H₄³⁺ as a tall trigonal pyramid: a lower bound from the local energy, built term by term

An electron moves around these fixed nuclei, with positions (x, y, z) in bohr:
  1: charge 1 at (0, 0, 3)
  2: charge 1 at (1.85, 0, −1)
  3: charge 1 at (−0.92, 1.6, −1)
  4: charge 1 at (−0.92, −1.6, −1)
E is the ground-state energy. In atomic units, without the constant repulsion between the nuclei, H = −∇²/2 + V, where V is the sum over the nuclei of −(charge)/(distance from the nucleus). Write Δ for ∇².
A variational calculation with many Gaussians gives E ≈ −1.5146 (computed). The task is to prove a lower bound without a basis set.

Terms that are alike share a coefficient, and are written as sums:
  Σ is over all the nuclei
  Σ_A is over nucleus 1
  Σ_B is over nuclei 2, 3 and 4
  Σ_K is over the pairs (2, 3), (2, 4) and (3, 4), 3.2 apart
  Σ_L is over the pairs (1, 2), (1, 3) and (1, 4), 4.4 apart
  Σ_T is over the triple (2, 3, 4)
Inside a sum, a, b and d are the electron's distances from the first, second and third nucleus. So |∇a| = 1 and Δa = 2/a, and c = ∇a·∇b is the cosine of the angle between the directions to the two nuclei. Also r² = x² + y² + z².

The local energy of φ = exp(−S) is
  W = Hφ/φ = V + ΔS/2 − |∇S|²/2.
For any state ψ, integration by parts gives ⟨ψ|H − W|ψ⟩ = ∫|∇ψ − ψ∇φ/φ|²/2 ≥ 0, so E ≥ inf W (Barta's inequality). Here S must be finite inside the region. It may have cusps, but no kink across a surface, which would add a delta function to W. W is concave in the coefficients of S, so optimizing them is a convex problem with one constraint for each configuration, and only a few constraints are active. Adding a multiple of f to S changes W at the rate Δf/2 − ∇S·∇f. It can raise the best bound by at most its coefficient times the sum of these rates, weighted by the active constraints' Lagrange multipliers. Limits are for ε → 0⁺. Where W diverges, the constraint is that its leading coefficient is not negative, and the rates are those of that coefficient. The rates use the printed coefficients. Multipliers and optimized values are only computed. The multipliers add up to 1, apart from those where W diverges, and negligible ones are left out. “Proved” means that W ≥ the bound was verified for all configurations by interval arithmetic on boxes, with 1/r as a coordinate far away, and with each pole bounded through its coefficient. Proved bounds are rounded down, and the gaps and their percentages come from the bounds and E as printed.

Start with S = α Σ_A(a) + β Σ_B(a), a product of orbitals on all the nuclei. W's poles at the nuclei must not be negative, so α ≥ 1 and β ≥ 1. But far away all the ∇a are parallel, so |∇S|² tends to at least 16, and the best bound is only −8. S needs each cusp only near its own nucleus.

Each new term comes from a scan of simple ones, with additive constants sized from the variational calculation. Every candidate in turn is added, with all the coefficients roughly optimized, and one is picked by how close its bound comes to the computed E, with a penalty for a long formula. The other candidates shown are sampled afterwards, favouring those that gain, but leaving out any that beat it or nearly tie. Pairs of the candidates shown are tried too, though some may be skipped. A pair is kept only if it looks clearly better than those tried that include the term picked and have no tiny coefficient. The search also tries dropping a term that it added earlier. These tries are reported only when they are adopted.

Round 1. About 140 candidates are tried for a term γf, including these:
  f = z/√(5 + r²), Δf = 3r²z/((5 + r²)²√(5 + r²)) − 5z/((5 + r²)√(5 + r²)).
  f = ln(Σ(exp(−2a))), for which, with m for the sum, ∇m = Σ((−2 exp(−2a))∇a), Δm = Σ((4 − 4/a) exp(−2a)) and Δf = Δm/m − |∇m|²/m².
  f = z/√(2 + r²), Δf = 3r²z/((2 + r²)²√(2 + r²)) − 5z/((2 + r²)√(2 + r²)).
  f = Σ_L((a − b)²), Δf = Σ_L(12 − 4a/b − 4b/a − 4c).
  f = ln(0.5 Σ_A(exp(−0.5a)) + Σ_B(exp(−0.5a))).
With all the coefficients optimized again:
  f | best γ | bound
  z/√(5 + r²) | no gain (meaning under about 1% of what is left to gain)
  ln(Σ(exp(−2a))) | −0.39 | −1.91
  z/√(2 + r²) | no gain
  Σ_L((a − b)²) | −0.074 | −2.61
  ln(0.5 Σ_A(exp(−0.5a)) + Σ_B(exp(−0.5a))) | −3.3 | −1.57
Keep ln(0.5 Σ_A(exp(−0.5a)) + Σ_B(exp(−0.5a))), so that S = α Σ_A(a) + β Σ_B(a) + γ ln(0.5 Σ_A(exp(−0.5a)) + Σ_B(exp(−0.5a))).
With γ = −3.33, β = −0.08 and α = 0.005, E ≥ −1.571 is proved, which leaves a gap of 0.056 to the computed E.

Round 2. About 140 candidates are tried for a term δf, including these:
  f = √(0.5 + r²), Δf = 3/√(0.5 + r²) − r²/((0.5 + r²)√(0.5 + r²)).
  f = Σ_T(1/(a + b + d)).
  f = √(5 + r²), Δf = 3/√(5 + r²) − r²/((5 + r²)√(5 + r²)).
  f = ln(Σ(exp(−a))), for which, with m for the sum, ∇m = Σ((−exp(−a))∇a), Δm = Σ((1 − 2/a) exp(−a)) and Δf = Δm/m − |∇m|²/m².
  f = Σ_K((a − b)²), Δf = Σ_K(12 − 4a/b − 4b/a − 4c).
  f = Σ_B(ln(5 + a²)), Δf = Σ_B(6/(5 + a²) − 4a²/(5 + a²)²).
With all the coefficients optimized again:
  f | best δ | bound
  √(0.5 + r²) | 0.031 | −1.555
  Σ_T(1/(a + b + d)) | 0.50 | −1.568
  √(5 + r²) | 0.26 | −1.553
  ln(Σ(exp(−a))) | 0.13 | −1.568
  Σ_K((a − b)²) | 0.012 | −1.564
  Σ_B(ln(5 + a²)) | 0.20 | −1.559
Keep √(5 + r²), so that S = α Σ_A(a) + β Σ_B(a) + γ ln(0.5 Σ_A(exp(−0.5a)) + Σ_B(exp(−0.5a))) + δ√(5 + r²).
With δ = 0.26, γ = −3.7, β = −0.184 and α = −0.11, E ≥ −1.555 is proved, which leaves a gap of 0.040.
At the optimum, the active constraints are:
  (1) (1.57, 0, −1.85), 0.89 from nucleus 2: multiplier 0.58
  (2) (1.8, 0, 0), 1.0 from nucleus 2: multiplier 0.27
  (3) (0, 0, 0.1), 2.1 from nuclei 3 and 4: multiplier 0.14
  (4) (0.01, 0, 2.9), 0.10 from nucleus 1: multiplier 0.01

Round 3. About 140 candidates are tried for a term ηf, including these:
  f = Σ_K((a − b)²).
  f = Σ_T(ln(a + b + d)).
  f = Σ_B(a²/(2 + a)), Δf = Σ_B(6/(2 + a) − 6a/(2 + a)² + 2a²/(2 + a)³).
  f = Σ_L(1/(5 + ab)), Δf = Σ_L(−2a/(b(5 + ab)²) − 2b/(a(5 + ab)²) − 2c/(5 + ab)² + 2a²/(5 + ab)³ + 2b²/(5 + ab)³ + 4abc/(5 + ab)³).
  f = Σ_B(ln(2 + a)), Δf = Σ_B(2/(a(2 + a)) − 1/(2 + a)²).
Two more from the sample are left out, because their weighted sums of rates are unreliable.
With all the coefficients optimized again:
  f | rates at (1), (2), (3), (4) | weighted sum | best η | bound
  Σ_K((a − b)²) | 3.1, 0.28, 6.6, 1.6 | 2.8 | 0.0082 | −1.548
  Σ_T(ln(a + b + d)) | −0.032, −0.10, 0.069, 0.15 | −0.034 | −0.12 | −1.550
  Σ_B(a²/(2 + a)) | 0.22, −0.23, 0.65, 2.0 | 0.18 | 0.12 | −1.537
  Σ_L(1/(5 + ab)) | 0.052, 0.0033, −0.031, −3.7 | −0.010 | no gain
  Σ_B(ln(2 + a)) | −0.063, −0.16, 0.065, 0.31 | −0.068 | −0.22 | −1.541
Keep Σ_B(a²/(2 + a)), so that S = α Σ_A(a) + β Σ_B(a) + γ ln(0.5 Σ_A(exp(−0.5a)) + Σ_B(exp(−0.5a))) + δ√(5 + r²) + η Σ_B(a²/(2 + a)).
With η = 0.13, δ = 0.26, γ = −3.8, β = −0.2991 and α = −0.11, E ≥ −1.538 is proved, which leaves a gap of 0.023.

So far, S = −0.11 Σ_A(a) − 0.2991 Σ_B(a) − 3.8 ln(0.5 Σ_A(exp(−0.5a)) + Σ_B(exp(−0.5a))) + 0.26√(5 + r²) + 0.13 Σ_B(a²/(2 + a))
gives E ≥ −1.538. The gap is 1.5% of the binding energy, −E.

The search went further. Those steps are left out, as each gained little or was not proved, but they did lead to a better bound. The best one proved is E ≥ −1.5353, which leaves a gap of 0.021, and comes from
  S = −0.163 Σ_A(a) − 0.349 Σ_B(a) − 3.83 ln(0.5 Σ_A(exp(−0.5a)) + Σ_B(exp(−0.5a))) + 0.33√(5 + r²) + 0.14 Σ_B(a²/(2 + a)) + 0.08 Σ_L(ab/(5 + a + b)).